Bosons with frustrated hopping on the cross-linked ladder at filling 2/3

Each site of the infinite cross-linked ladder (two legs, with both diagonals in every square) holds any number of bosons, n = b†b. A site has 2 leg bonds, 1 rung bond and 2 diagonal bonds.
H = Σ_leg K_ij + 3 Σ_rung K_ij + Σ_diagonal K_ij + Σ u_i, with K_ij = b_i†b_j + h.c. and u = 30n(n − 1).
Bound e, the lowest energy per site at mean density ⟨n⟩ = 2/3.

Bounds and percentage ranges are rounded outwards (lower ends down, upper ends up). Gaps and other percentages come from the printed numbers.

Anderson's bound writes H as a sum of overlapping cluster Hamiltonians h, each at least its lowest level. A chemical potential handles the density: replacing u by v = u − 3.9n shifts e by −2.6. Each h conserves N = Σ n, so small N can be diagonalized (levels at or near the minimum are rounded down, to certified floors). For the tail of large N, h is bounded by a sum of one-site floors, since ±K_ij ≤ n_i + n_j.
A leg bond has h = K₁₂ + (1/7)(v₁ + v₂). On |0, 2⟩, |1, 1⟩, |2, 0⟩ it is [261/35, √2, 0; √2, −39/35, √2; 0, √2, 261/35]. For N = 0…2 the lowest levels are 0, −1.5572, −1.558. For whole n the floor is (30/7)n² − (409/70)n ≥ 8n − 369/35 on each end, so h ≥ 8N − 738/35, which is at least 2.9142 from N = 3 on.
A rung bond has 3 times the h of a leg bond.
A diagonal bond has the same h as a leg bond.
So e ≥ 2.6 − 1.558 + 1/2 × (−4.674) − 1.558 ≥ −2.853.

For the star of bonds around a site, let h be 0.51u − 1.02n at the centre, plus the mean of 0.13u − 0.07n + K over its 2 leg neighbours, plus 0.23u − 0.38n + 1.5K for its rung neighbour, plus the mean of 0.13u − 0.07n + K over its 2 diagonal neighbours. For N = 0…7 the lowest levels are 0, −2.492, −3.057, −3.318, −3.3754, −3.211, −2.481, 1.01. For whole n the floor is 15.3n² − 19.82n ≥ 3n − 7.52 on the centre, 1.95n² − 2.485n ≥ 3n − 3.535 on each of 2 tips, 6.9n² − 8.78n ≥ 3n − 4.88 on one tip and 1.95n² − 2.485n ≥ 3n − 3.535 on each of 2 tips, so h ≥ 3N − 26.54, which is at least −2.54 from N = 8 on. The stars add up to H with u replaced by u − 1.54n, so e ≥ 77/75 − 3.3754 ≥ −2.349.

Trial states bound e from above. The best Gutzwiller product of one-site states that was found has probabilities P(0), P(1), … ≈ 0.334, 0.665, 0.001, <0.001, … with |⟨b⟩| = 0.50; its phases are optimized over a 2-site cell. From its unrounded amplitudes, on-site energy 0.051 and hopping −0.765 give e ≤ −0.714. Products of clusters of 2 sites, holding all the rung bonds, give −1.099. Matrix-product states of bond dimension 2, 4, 8 and 12 give −1.106, −1.118, −1.119 and −1.119.

In the table, a cluster's bonds first have equal weights within a class, each with its share of its ends. Then each u, n and bond gets its own weight. The chemical potential is optimized for every entry. Sectors up to the listed N (lower for a row's smaller clusters) are certified one by one. A star's rim is the bonds among its tips. A 4-clique is four mutually bonded sites, and also counts as two triangles on one bond. Gaps from the reweighted bounds to −1.119 are relative to T = 1.23, the size of the hopping energy in the matrix-product state.
clusters | sites | N ≤ | states in the largest sector | e ≥ (equal) | e ≥ (reweighted) | gap | seconds
bonds | 2, 2, 2 | 24 | 25 | −2.851 | −2.851 | 141% | 0.6
pairs of adjacent bonds of one class + rung bonds | 3, 3, 2 | 5 | 21 | −2.830 | −2.828 | 139% | 0.2
triangles | 3 | 5 | 21 | −1.529 | −1.363 | 20% | 0.1
4-cliques | 4 | 7 | 120 | −1.156 | −1.156 | 3.0% | 0.06
two triangles on one bond | 4, 4, 4 | 7 | 120 | −1.379 | −1.156 | 3.0% | 1
stars | 6 | 9 | 2002 | −2.350 | −2.349 | 100% | 6
stars with their rims | 6 | 9 | 2002 | −1.206 | −1.140 | 1.7% | 6

Once averaged over the lattice's symmetries, a state has the same ⟨n⟩, ⟨u⟩ and ⟨K⟩ throughout each class, and reweighting exploits that. The optimum of the equally weighted stars with their rims has these uncertified averages:
part | averages | its best share of the class's u or K
α: 2 sites of degree 5 | ⟨n⟩ = 0.89, ⟨u⟩ = 0.126 | 0.45
β: 4 sites of degree 3 | ⟨n⟩ = 0.50, ⟨u⟩ = 0.051 | 0.55
4 leg bonds α–β | ⟨K⟩ = −0.03 | 1.00
1 rung bond α–α | ⟨K⟩ = −0.44 | 0.47
4 diagonal bonds α–β | ⟨K⟩ = −0.03 | 1.00
2 rung bonds β–β | ⟨K⟩ = −1.00 | 0.53
After reweighting, ⟨u⟩ = 0.118 on sites, ⟨K⟩ = −0.04 on leg bonds, ⟨K⟩ = −0.78 on rung bonds and ⟨K⟩ = −0.04 on diagonal bonds. Leaving the weights of n, of u or of the bonds unoptimized gives −1.140, −1.140 or −1.142. With all weights free, also making equivalent sites agree on every P(n) up to n = 4 adds nothing visible. At the reweighted optimum (−1.140) the 6-site cluster has N = 3 and 6 with weights 0.67 and 0.33 (other N have weight under 0.01), and P(n) ≈ 0.335, 0.663, 0.002, <0.001, … on a site of degree 5, against 0.335, 0.663, 0.002, <0.001, … in the matrix-product state. Thus −1.140 ≤ e ≤ −1.119, and the Gutzwiller bound is too high by 32% to 35% of T.

With the hopping scaled by s, using reweighted stars with their rims:
s | e ≥ | Gutzwiller e ≤ | its largest |⟨b⟩|
1/4 | −0.260 | −0.169 | 0.48
1/2 | −0.538 | −0.344 | 0.49
3/4 | −0.832 | −0.526 | 0.50
5/4 | −1.460 | −0.908 | 0.51
3/2 | −1.792 | −1.110 | 0.52
2 | −2.486 | −1.536 | 0.54
As e is concave in s, the true hopping energy at s = 1 is at least (−1.792 + 1.119)/0.5 = −1.346 and at most (−1.119 + 0.538)/0.5 = −1.162.